Young-diagram inequalities for an SU(4) strip with three sites, one triangle and one pentagon per cell

For each n ∈ ℤ, the sites aₙ, bₙ and cₙ have four states (colours), P swaps two sites, and

H = Σₙ [P(aₙ, bₙ) + 2 P(aₙ, cₙ) + P(bₙ, cₙ) + P(bₙ, aₙ₊₁) + P(cₙ, aₙ₊₂)].

Bound the ground-state energy per cell, e, in exact rationals.

Bounds are rounded outwards (lower ones down, upper ones up), but values after ≈ are rounded to the nearest. The gap and percentages come from the printed bounds.

Averaged over n, let x = ⟨P(aₙ, bₙ)⟩, y = ⟨P(aₙ, cₙ)⟩, z = ⟨P(bₙ, cₙ)⟩, u = ⟨P(bₙ, aₙ₊₁)⟩ and v = ⟨P(cₙ, aₙ₊₂)⟩, so that e = x + 2y + z + u + v. A block here is two groups of sites, with one coupling inside each and one between them. The sum P(A) of all swaps in a group equals Σ(column − row) over the boxes of its Young diagram, which has at most four rows and is written by row lengths. The swaps across are P(A; B) = P(A ∪ B) − P(A) − P(B), and α⊗β → γ gives the diagrams of A, B and A ∪ B. A block's lowest level is a linear inequality on the means, and a linear program combines these.

Single bonds give x ≥ −1, y ≥ −1, z ≥ −1, u ≥ −1 and v ≥ −1, so e ≥ −1 − 2 − 1 − 1 − 1 = −6. Such blocks of three or four gain nothing in x, y, z, u and v alone.

Blocks of five sites:
- P(c₁, b₂, b₃, c₃; a₃) is least for [211]⊗[1] → [2111], at −5 + 2 = −3, so x + y + u + v ≥ −3 (the last optimum had −4).
Then e = (x + y + u + v) + y + z ≥ −3 − 1 − 1 = −5. An optimal point is x = −1, y = −1, z = −1, u = −1, v = 0. Such blocks of six gain nothing in x, y, z, u and v alone.

Bring in the uncoupled p = ⟨P(cₙ, aₙ₊₁)⟩, q = ⟨P(aₙ, aₙ₊₁)⟩, r = ⟨P(bₙ, aₙ₊₂)⟩ and t = ⟨P(aₙ, aₙ₊₂)⟩, which must cancel in the end:
- 3P(a₁, c₁, a₂; b₁) − P(a₁, c₁, a₂) is least for [111]⊗[1] → [1111], at 3(−6 + 3) − (−3) = −6, tied with [21]⊗[1] → [211] and [3]⊗[1] → [31], so 3x − y + 3z + 3u − p − q ≥ −6.
- 3P(a₁, b₁, a₃; c₁) − P(a₁, b₁, a₃) is least for [111]⊗[1] → [1111], at 3(−6 + 3) − (−3) = −6, tied with [21]⊗[1] → [211] and [3]⊗[1] → [31], so −x + 3y + 3z + 3v − r − t ≥ −6.
- P(c₁, b₂, c₂, b₃, c₃; a₃) is least for [221]⊗[1] → [2211], at −5 + 2 = −3, tied with [311]⊗[1] → [3111], so x + y + u + v + p ≥ −3.
- P(c₁, a₂, b₂, b₃, c₃; a₃) is least for [221]⊗[1] → [2211], at −5 + 2 = −3, tied with [311]⊗[1] → [3111], so x + y + u + v + q ≥ −3.
- P(b₁, c₁, b₂, b₃, c₃; a₃) is least for [221]⊗[1] → [2211], at −5 + 2 = −3, tied with [311]⊗[1] → [3111], so x + y + u + v + r ≥ −3.
- P(a₁, c₁, b₂, b₃, c₃; a₃) is least for [221]⊗[1] → [2211], at −5 + 2 = −3, tied with [311]⊗[1] → [3111], so x + y + u + v + t ≥ −3.
Then e = (1/7)x + (1/7)(3x − y + 3z + 3u − p − q) + (1/7)(−x + 3y + 3z + 3v − r − t) + (1/7)(x + y + u + v + p) + (1/7)(x + y + u + v + q) + (1/7)(x + y + u + v + r) + (1/7)(x + y + u + v + t) + (8/7)y + (1/7)z ≥ −1/7 − 6/7 − 6/7 − 3/7 − 3/7 − 3/7 − 3/7 − 8/7 − 1/7 = −34/7 ≈ −4.8571. An optimal point is x = −1, y = −1, z = −1, u = −3/7, v = −3/7, p = −1/7, q = −1/7, r = −1/7, t = −1/7.

All two-group blocks of up to six among nine consecutive sites (ordered a₁, b₁, c₁, a₂, …), with 24 unknowns, give e ≥ −4.7599 from 15 inequalities, a separate certificate that is not printed. The uncoupled p, q, r and t were picked with hindsight, by trying subsets of the means in this program's certificate.

From above, take products of antisymmetrized blocks. A swap is −1 inside one, and between blocks its mean is the chance of equal colours. Periods of 1, 2, 3 and 4 cells were searched.
- Single sites, repeated every cell: give colour 1 to a₁, colour 2 to b₁ and colour 3 to c₁. Then x = 0, y = 0, z = 0, u = 0 and v = 0, so e ≤ 0.
- Pairs, repeated every four cells: antisymmetrize a₁c₁ in colours {1, 2}, a₂c₂ in colours {1, 3}, a₃c₃ in colours {3, 4} and a₄c₄ in colours {2, 4}; give colour 1 to b₃, colour 2 to b₂, colour 3 to b₄ and colour 4 to b₁. Then x = 0, y = −1, z = 0, u = 0 and v = 0, so e ≤ −2.
- Up to four sites, repeated every three cells: antisymmetrize a₁b₁c₁ in colours {1, 2, 3}, a₂b₂c₂ in colours {1, 2, 4} and a₃b₃c₃ in colours {1, 3, 4}. Then x = −1, y = −1, z = −1, u = 2/9 and v = 2/9, so e ≤ −32/9 ≈ −3.5556.

Numerically, weighted clusters of 8 sites certify e ≥ −4.572 (1 s for the best cluster tried), and a matrix-product state of bond dimension 32 certifies e ≤ −3.984 (11 s). The gap between the rational bounds −4.7599 (from all two-group blocks) and −32/9 is 1.20, about 22% of the best upper bound's depth below the infinite-temperature energy of 1.5.

The matrix-product state has x = −0.853, y = −0.955, z = −0.878, u = −0.353, v = 0.008, p = 0.143, q = 0.169, r = 0.319 and t = 0.177 (uncertified).

With coupling J on the x, z, u and v bonds, e = Jx + 2y + Jz + Ju + Jv. Keep to coupled pairs. Other blocks then matter too:
- 2P(a₁, c₁; b₁) − P(a₁, c₁) is least for [11]⊗[1] → [111], at 2(−3 + 1) − (−1) = −3, tied with [2]⊗[1] → [21], so 2x − y + 2z ≥ −3.

J | optimal x, y, z, u, v | e ≥
0 to 2 | −1, −1, −1, −1, 0 | −2 − 3J
2 to 8 | −2/3, −1/3, −1, −1, −1 | −2/3 − (11/3)J